Ising model on the lattice of corner-sharing octahedra, with J₁, J₂, Y and h

The infinite lattice of corner-sharing octahedra consists of the integer points (x, y, z) with exactly one odd coordinate, with metric R² = x² + y² + z². Each site has a spin σ = ±1, and H = Σ J σᵢσⱼ + Σ Y σᵢσⱼσₖσₗ − Σ h σᵢ, counting each pair once, with couplings labelled by symmetry class. Y acts on every image of the tetrahedron (−1,0,0), (1,0,0), (0,1,0), (0,0,1) (4 per site).

class | R² | example | pairs per site
1 | 2 | (1,0,0) to (0,1,0) | 4
2 | 4 | (0,1,0) to (2,1,0), ends share 2 class-1 neighbours | 2

Bound the ground-state energy per site, E₀, for (J₁, J₂, Y, h) = (3, 2, −1, 22), (3, 1, 1, 22) and (5, 4, −1, 23).

With spatial averages M = ⟨σ⟩, C = ⟨σᵢσⱼ⟩ and U = ⟨σᵢσⱼσₖσₗ⟩, the energy per site is E = 4J₁C₁ + 2J₂C₂ + 4YU − hM. An inequality that holds in every state of a small cluster can be averaged over all the cluster's symmetry images. That makes it a linear constraint on these moments in any configuration, periodic or not. Below, a, b, c, … are the values on a cluster's sites, in order, and brackets give the classes of their pairs. Each step adds a constraint that the last optimum violates, and minimizes E again. The steps were picked from a wider search, with the final certificate known.

For (3, 2, −1, 22), E = −22M + 12C₁ + 4C₂ − 4U. Term by term, E ≥ −42 at the moments (M, C₁, C₂, U) = (1, −1, −1, 1).
On the pair a (1,0,0), b (0,1,0) [in class 1], L₁ = ⟨(1−a)(1−b)⟩ = 1 − 2M + C₁ ≥ 0. It was −2 at the last optimum; now linear programming gives E ≥ −20 at (0, −1, −1, 1).
On the right triangle a (1,0,0), b (0,1,0), c (2,1,0) [ab, ac in class 1; bc in 2], ⟨(a+b+c)²⟩ = 3 + 4C₁ + 2C₂ ≥ 1, as the sum is odd, so L₂ = 1 + 2C₁ + C₂ ≥ 0. It was −2; now E ≥ −19 at (1/2, 0, −1, 1).
On (0,1,0), (2,1,0) [in class 2], L₃ = ⟨(1−a)(1−b)⟩ = 1 − 2M + C₂ ≥ 0. It was −1; now E ≥ −50/3 at (1/3, −1/3, −1/3, 1).
On the square a (1,0,0), b (0,1,0), c (2,1,0), d (1,2,0) [ab, ac, bd, cd in 1; ad, bc in 2], ⟨(a+b+c+d−1)²⟩ = 5 − 8M + 8C₁ + 4C₂ ≥ 1, so L₄ = 1 − 2M + 2C₁ + C₂ ≥ 0. It was −2/3; now E ≥ −15 at (1/2, 0, 0, 1).
On the tetrahedron a (−1,0,0), b (1,0,0), c (0,1,0), d (0,0,1), add these lines, whose means follow the arrows:
  −2(a + b + c + d) → −8M
  2cd + ac + ad + bc + bd → 6C₁
  −2abcd → −2U
Over 2⁴ states the least sum is −4, so L₅ = 2 − 4M + 3C₁ − U ≥ 0. It was −1; now E ≥ −23/2 at (1/4, 0, −1/2, 1).
On a (0,−1,0), b (−1,0,0), c (1,0,0), d (0,1,0), e (0,0,1), add:
  −4(a + b + c + d) − 8e → −24M
  4(ae + be + ce + de) + ab + ac + bd + cd → 20C₁
  −2(abce + abde + acde + bcde) → −8U
Over 2⁵ states the least sum is −12, so L₆ = 3 − 6M + 5C₁ − 2U ≥ 0. It was −1/2; now E ≥ −11 at (1/2, 0, 0, 0).
The certificate is E + 11 = L₁ + (7/2)L₃ + (1/2)L₄ + 2L₆, in which no term is negative. From above, a search of periodic cells suggests σ = −1 only at (2,1,0), (2,3,0), (0,0,1), (1,2,2), (3,2,2), (0,0,3), with periods (4,0,0), (0,4,0), (0,0,4) (24-site cell). Per cell 48 of 96 and 24 of 48 pairs are antiparallel, which matches the optimum, so E₀ = −11.
Relative to the ordering energy (a uniformly random configuration’s energy minus this one’s), 11, the gap went 282%, 82%, 73%, 52%, 36%, 4.5%, 0, and dropping one constraint reopens it to 64% (L₃), 3.0% (L₄) or 4.5% (L₆). Dropping just L₁ costs nothing. For general couplings the multipliers are (12Y + h − 4J₂)/2 on L₁, (4J₂ + h − 8J₁ − 8Y)/4 on L₃, (8J₁ + 4J₂ + 8Y − h)/4 on L₄ and −2Y on L₆. Varying Y alone, the proof holds for −7/6 ≤ Y ≤ 0. Above 0 the structure is beaten by σ = −1 only at (0,0,−1), (2,1,0), (0,3,0), (0,0,1), (1,2,2), (3,2,2), with periods (4,0,0), (2,4,0), (2,0,4) (24-site cell), with moments (1/2, 0, 0, −1/3).

For (3, 1, 1, 22), E = −22M + 12C₁ + 2C₂ + 4U. With L₁ to L₆, E ≥ −15 at (1/2, 0, 0, −1).
On the sites of L₆, add:
  ab + ac + bd + cd → 4C₁
  2(abce + abde + acde + bcde) → 8U
Over 2⁵ states the least sum is −4, so L₇ = 1 + C₁ + 2U ≥ 0. It was −1; now E ≥ −13 at (1/2, 0, 0, −1/2).
On the regular octahedron a (0,0,−1), b (0,−1,0), c (−1,0,0), d (1,0,0), e (0,1,0), f (0,0,1), add:
  abcd + abce + abcf + abde + abdf + acde + acef + adef + bcdf + bcef + bdef + cdef → 12U
Over 2⁶ states the least sum is −4, so L₈ = 1 + 3U ≥ 0. It was −1/2; now E ≥ −37/3 at (1/2, 0, 0, −1/3).
The certificate is E + 37/3 = 9L₁ + (1/2)L₃ + (3/2)L₄ + (4/3)L₈. Take σ = −1 only at (0,0,−1), (2,1,0), (0,3,0), (0,0,1), (1,2,2), (3,2,2), with periods (4,0,0), (2,4,0), (2,0,4) (24-site cell). Per cell 48 of 96 and 24 of 48 pairs are antiparallel, which matches the optimum, so E₀ = −37/3.
Relative to the ordering energy, 37/3, the gap went 22%, 5.4%, 0, and dropping one constraint reopens it to 19% (L₁), 8.1% (L₃), 8.1% (L₄) or 5.4% (L₈). The simpler choice of σ = −1 only where 2x + z ≡ 0 mod 4 (6-site cell) has moments (1/3, −1/3, 1/3, −1/3), so the certificate's nonzero term is L₃ = 2/3, and it lies (1/2)·(2/3) = 1/3 above the lower bound.

For (5, 4, −1, 23), E = −23M + 20C₁ + 8C₂ − 4U. With L₁ to L₈, E ≥ −79/6 at (1/6, 0, −2/3, 1).
On the sites of L₆, add:
  ab + ac + bd + cd → 4C₁
  −2(abce + abde + acde + bcde) → −8U
Over 2⁵ states the least sum is −4, so L₉ = 1 + C₁ − 2U ≥ 0. It was −1; now E ≥ −37/3 at (1/3, 0, −1/3, 1/2).
On the sites of L₈, add:
  −4(a + b + c + d + e + f) → −24M
  2(ab + ac + ad + ae + bc + bd + bf + ce + cf + de + df + ef) → 24C₁
  −(abcd + abce + abcf + abde + abdf + acde + acef + adef + bcdf + bcef + bdef + cdef) → −12U
Over 2⁶ states the least sum is −12, so L₁₀ = 1 − 2M + 2C₁ − U ≥ 0. It was −1/6; now E ≥ −47/4 at (1/4, 0, −1/2, 1/2).
The certificate is E + 47/4 = (13/8)L₃ + (51/8)L₄ + (1/4)L₉ + (7/2)L₁₀. Take σ = −1 only at (0,1,0), (3,2,0), (0,3,0), (0,0,1), (2,2,1), (1,0,2), (3,0,2), (2,1,2), (2,2,3), with periods (4,0,0), (0,4,0), (0,0,4) (24-site cell). Per cell 48 of 96 and 36 of 48 pairs are antiparallel, which matches the optimum, so E₀ = −47/4.
Relative to the ordering energy, 47/4, the gap went 12%, 5.0%, 0, and dropping one constraint reopens it to 28% (L₃), 33% (L₄), 2.1% (L₉) or 5.0% (L₁₀). As U = 1/2 − (1/4)L₃ + (1/4)L₄ − (1/2)L₉, any configuration within ε of E₀ has 1/2 − 2ε ≤ U ≤ 1/2 + (2/51)ε.

The searches whose results were kept took 1 s.